Replacing the long-range repulsion in a 12-dot piece of the triangular lattice by a short-range lower bound

The dots, with one orbital each, lie on a triangular grid:

       1
 2   3   4   5   6   7
   8       9      10
            11  12

The 16 nearest-neighbour bonds are 2–3–4–5–6–7, 11–12, 1–3, 1–4, 2–8, 3–8, 4–9, 5–9, 6–10, 7–10, 9–11 and 10–12. The Hamiltonian is H = −t Σ hᵢⱼ + U Σ nᵢ↑nᵢ↓ + Σ Vᵢⱼnᵢnⱼ, where hᵢⱼ = Σσ (c†ᵢσ cⱼσ + h.c.) hops along a bond. Here t = 1 and U = 8, so energies are in units of t. The last sum has each pair of dots once. At r spacings apart, Vᵢⱼ is 2/r rounded to 0.01.

E₀ is the lowest energy of this finite extended Hubbard model with four electrons. How much of the repulsion can a short-range model keep, while staying below it as an operator?

Bounds are rounded outwards (lower ones down, upper ones up), and the uniform repulsion W is rounded down. Errors come from the printed numbers.

Up to one-body terms the repulsion is ½Σᵢⱼ Vᵢⱼnᵢnⱼ, with Vᵢᵢ = U. Some of its rows are:
dot 1: 8.00, 1.15, 2.00, 2.00, 1.15, 0.76, 0.55, 1.00, 1.00, 0.58, 0.67, 0.55
dot 2: 1.15, 8.00, 2.00, 1.00, 0.67, 0.50, 0.40, 2.00, 0.76, 0.44, 0.58, 0.46
dot 3: 2.00, 2.00, 8.00, 2.00, 1.00, 0.67, 0.50, 2.00, 1.15, 0.55, 0.76, 0.58
dot 4: 2.00, 1.00, 2.00, 8.00, 2.00, 1.00, 0.67, 1.15, 2.00, 0.76, 1.00, 0.76
dot 5: 1.15, 0.67, 1.00, 2.00, 8.00, 2.00, 1.00, 0.76, 2.00, 1.15, 1.15, 1.00
dot 6: 0.76, 0.50, 0.67, 1.00, 2.00, 8.00, 2.00, 0.55, 1.15, 2.00, 1.00, 1.15

Put xᵢ = nᵢ − ρᵢ, with ρ = (0.3, 0.41, 0.42, 0.36, 0.2, 0.33, 0.39, 0.36, 0.21, 0.38, 0.29, 0.35) rounded from the density of H's numerical ground state, so that Σxᵢ = 0; all eigenvalues below are on such neutral vectors. If V − W is positive semidefinite on them, dropping ½x·(V − W)x can only lower the energy. This is Onsager's argument, and it leaves the repulsion W and a one-body potential. The simpler model's ground state, tried in the full H, also gives an upper bound. A uniform on-site W can be as large as V's least eigenvalue, 5.294, whose charge pattern is (0.04, 0.05, −0.16, 0.13, −0.47, 0.44, −0.03, 0.02, 0.35, −0.38, −0.36, 0.37). With W = 5.29, the dropped term's mean in H's numerical ground state is spread over V's eigenvectors as follows.

eigenvalue v | ⟨x²⟩ along it | ½(v − 5.29)⟨x²⟩
5.294 | 0.2907 | 0.001
5.329 | 0.3174 | 0.006
5.635 | 0.3180 | 0.055
5.647 | 0.3312 | 0.059
5.924 | 0.3338 | 0.106
6.102 | 0.3129 | 0.127
6.332 | 0.2858 | 0.149
7.160 | 0.2101 | 0.196
8.345 | 0.1507 | 0.230
8.689 | 0.1347 | 0.229
11.418 | 0.0519 | 0.159

A small semidefinite program then chooses, for each of three ranges, a W that is positive semidefinite on neutral vectors and makes that mean nearly least, and V − W ⪰ 0 is checked exactly after rounding. The longest-ranged W is not shown. The table has each entry where some W isn't 0.

dot or pair | V | W on-site | W up to one bond
1 | 8.00 | 5.96 | 6.61
2 | 8.00 | 5.90 | 6.81
3 | 8.00 | 5.32 | 6.67
4 | 8.00 | 5.13 | 6.40
5 | 8.00 | 5.10 | 6.12
6 | 8.00 | 5.37 | 6.75
7 | 8.00 | 5.96 | 7.01
8 | 8.00 | 5.88 | 6.81
9 | 8.00 | 5.30 | 6.30
10 | 8.00 | 5.27 | 6.70
11 | 8.00 | 5.06 | 6.64
12 | 8.00 | 5.49 | 6.59
1–3 | 2.00 | 0 | 0.78
1–4 | 2.00 | 0 | 0.73
2–3 | 2.00 | 0 | 0.88
2–8 | 2.00 | 0 | 0.95
3–4 | 2.00 | 0 | 0.68
3–8 | 2.00 | 0 | 0.82
4–5 | 2.00 | 0 | 0.54
4–9 | 2.00 | 0 | 0.54
5–6 | 2.00 | 0 | 0.68
5–9 | 2.00 | 0 | 0.63
6–7 | 2.00 | 0 | 1.00
6–10 | 2.00 | 0 | 0.86
7–10 | 2.00 | 0 | 0.97
9–11 | 2.00 | 0 | 0.76
10–12 | 2.00 | 0 | 0.73
11–12 | 2.00 | 0 | 0.82

Each interacting model's energy is certified by Cholesky factorization in every spin sector, in about 2.2 s. The best determinant found, which breaks spin symmetry with |n↑ − n↓| up to 0.41, gives −2.874, which is 0.558 above the last row's upper bound. Errors are measured from that bound, as shares of this correlation energy.

W | largest eigenvalue of V − W | dropped term's mean in H's state | Σ⟨nᵢ↑nᵢ↓⟩ in the simpler model | E₀ ≥ | E₀ ≤ | lower bound's error
none (Hartree) | 11.42 | 8.557 | 0.36 | −12.921 | −1.428 | 1701%
uniform on-site | 6.13 | 1.317 | 0.09 | −4.852 | −3.307 | 254%
on-site | 5.86 | 1.040 | 0.09 | −4.578 | −3.298 | 205%
up to one bond | 2.74 | 0.310 | 0.07 | −3.755 | −3.420 | 58%
up to two bonds | 0.81 | 0.107 | 0.06 | −3.542 | −3.431 | 20%
all of V | 0.00 | 0.000 | 0.06 | −3.433 | −3.432 | –

Cutting V off in the fluctuations x, while keeping the one-body potential, isn't safe. Taking U alone or U and the bonds' Vᵢⱼ as W leaves least eigenvalues of −2.71 and −3.02 in V − W, and gives energies of about −1.118 and −3.182, both above E₀.